Ground state of 3 logarithmic charges on the half-line x > −3 beside 2 fixed charges

3 classical unit charges move on the half-line x > −3, with the pair energy −ln|x − x′|. Each also has the energy U(x) = (1/2)x − (3/2) ln|x + 3| − ln|x|, from a uniform field, a charge 3/2 fixed at −3 and a charge 1 fixed at 0. Find the lowest energy E₀, and how many charges lie on each side of 0.

Bounds, including the cost of any other n, are rounded outwards (lower ones down, upper ones up). Gaps come from the printed bounds.

With the order fixed, and the number n of charges left of 0, every term is convex, so the energy lies above its tangent plane and a stationary point is that sector's minimum. Following Stieltjes, let y = Π(x − x_i). The force on x_i from the other mobile charges is y″/(2y′), and must equal U′ = 1/2 − (3/2)/(x + 3) − 1/x. So (x² + 3x)y″ + (−x² + 2x + 6)y′ vanishes at all 3 zeros of y, and is a multiple of y. The leading power fixes the factor as −3x + λ, with λ still free.

Moving −3xy to the left leaves a tridiagonal eigenvalue problem for λ:
1 ↦ 3x
x ↦ 2x² + 2x + 6
x² ↦ x³ + 6x² + 18x
x³ ↦ 12x³ + 36x²
The leading minors of λ minus this matrix, by the three-term recursion, are
λ
λ² − 2λ − 18
λ³ − 8λ² − 42λ + 108
λ⁴ − 20λ³ + 18λ² + 684λ − 648

The last has 4 real roots. Each gives a y with a different n, as isolating its zeros in interval arithmetic shows, so every sector is covered. Σx and E use the unrounded zeros.
λ | Σx | zeros | n | E, at least
−5.301 | 17.301 | 1.693, 5.053, 10.555 | 0 | −10.3098
0.947 | 11.053 | −1.855, 3.664, 9.244 | 1 | −11.253897
7.791 | 4.209 | −2.209, −1.02, 7.439 | 2 | −9.4805
16.562 | −4.562 | −2.424, −1.551, −0.587 | 3 | −4.5584
Each sector attains its E, so −11.253897 ≤ E₀ ≤ −11.253896, with n = 1. Any other n costs at least 0.94 more. For n = 1, y ≈ x³ − 11.05x² + 9.922x + 62.83.

Cluster bounds, for comparison. Averaging over all subsets of m charges, E is 6/(m(m − 1)) times the mean energy of a subset in the weaker field tU, with t = (m − 1)/2. The same equation gives a subset's minimum. The last column is the gap per pair, relative to the unit coupling.
m | t | best positions | minimum | factor | lower bound | gap
2 | 1/2 | −1.818, 7.335 | −4.00709 | 3 | −12.022 | 26%